Slowest relaxation of a stirred mixture of 3 species

N particles react by
2A ⇌ 2B, k = 3 forward, 3 back
A + B ⇌ A + C, k = 1 forward, 1 back
A + B ⇌ B + C, k = 3 forward, 3 back
A + B ⇌ 2C, k = 3 forward, 3 back
A + C ⇌ 2B, k = 1 forward, 1 back
2B ⇌ 2C, k = 1 forward, 1 back
at rates k·nn′/N, or k·n(n − 1)/N for like reactants. Bound the master equation's least nonzero decay rate Δ, over all compositions, as N → ∞.

All bounds are rounded outwards (lower ones down, upper ones up). The percentage width comes from the printed bounds.

Write dp/dt = −Hp/N. Detailed balance holds at A:B:C = 1:1:1, so H is similar to a sum of positive terms hᵢⱼ, one for each pair of particles. Two particles: H = [[6,0,0,−6,0,0], [0,7,−1,0,−3,−6], [0,−1,2,−2,0,0], [−6,0,−1,10,0,−2], [0,−3,0,0,3,0], [0,−3,0,−2,0,8]] on AA,AB,AC,BB,BC,CC. So a pair term has norm at most 15.06.

Upper bounds. The fractions obey a′ = −6a² − 6ab − ac + 7b² + 3bc + 3c², b′ = 6a² − 4ab + 3ac − 10b² + 5c², c′ = 10ab − 2ac + 3b² − 3bc − 8c². Near an equilibrium, linear observables are eigenfunctions up to an error of order 1/√N, so each nonzero eigenvalue x of the linearized dynamics is at least Δ. Its matrix is minus the Jacobian. For example, by composition A:B:C,
1:1:1 has [[19,−11,−8], [−11,24,−13], [−8,−13,21]]/3, x(3x² − 64x + 335) = 0, so Δ ≤ (32 − √19)/3 ≤ 9.2138.

Lower bounds. H² sums products of pair terms that coincide (≥ 0), share one particle (T) or are disjoint (R ≥ 0). If T + tR ≥ κH for n particles and some fixed t, averaging over the n-subsets of N particles gives T + tR(n − 3)/(N − 3) ≥ κH(N − 2)/(n − 2). For large N the left side is at most H², so Δ ≥ κ/(n − 2). For n = 3, κ is the least generalized eigenvalue away from the zero mode. On the class of connected states on which H acts:
AAA,AAB,AAC,ABB,ABC,ACC,BBB,BBC,BCC,CCC: H = [[18,0,0,−6,0,0,0,0,0,0], [0,20,−2,0,−3,−6,−18,0,0,0], [0,−2,10,−2,0,0,0,−6,0,0], [−18,0,−2,24,−1,−2,0,−6,−6,0], [0,−6,0,−2,12,−2,−6,0,−6,−18], [0,−6,0,−2,−1,12,0,−2,0,0], [0,−6,0,0,−1,0,30,0,−2,0], [0,0,−6,−6,0,−2,0,16,0,−6], [0,0,0,−6,−3,0,−6,0,14,0], [0,0,0,0,−3,0,0,−2,0,24]], T = [[216,0,0,−156,6,0,0,36,36,0], [0,340,−42,8,−48,−96,−594,24,42,54], [0,−42,58,−8,5,6,36,−48,12,0], [−468,8,−8,470,−7,−22,0,−164,−132,54], [36,−96,10,−14,142,−8,−36,32,−82,−378], [0,−96,6,−22,−4,90,114,−20,12,0], [0,−198,12,0,−6,38,600,0,−46,18], [108,24,−48,−164,16,−20,0,166,18,−132], [108,42,12,−132,−41,12,−138,18,140,0], [0,18,0,18,−63,0,18,−44,0,384]], κ = 1.370
So Δ ≥ 1.37.

Lower bounds on Δ as n grows. Knabe's version uses only the n-particle gap ε and the pair term's norm, and the other columns are κ/(n − 2):
n | largest matrix | gap ε of H ≥ | Knabe (ε − 15.06)/(n − 2) | t = 0 | t = 1 | t = 100 | seconds
3 | 10 | 5.936 | none | 1.37 | 1.37 | 1.37 | 0.02
4 | 15 | 13.86 | none | 2.52 | 4.34 | 9.145 | 0.02
5 | 21 | 24.44 | 3.12 | 3.42 | 6.39 | 9.188 | 0.02
7 | 36 | 53.06 | 38/5 | 4.26 | 8.30 | 9.201 | 0.03
10 | 66 | 81.07 | 8.25 | 4.78 | 8.68 | 9.2069 | 0.03
15 | 136 | 127.2 | 8.62 | 5.10 | 8.90 | 9.2097 | 0.07
25 | 351 | 219.5 | 8.88 | 5.27 | 9.04 | 9.2115 | 0.6

So 9.2115 ≤ Δ ≤ 9.2138, a width of 0.025% of the upper bound. A worst state (uncertified) at n = 25, t = 100 has mean composition 34:32:34%, against 33:33:33% (100% in all before rounding) for the best equilibrium above.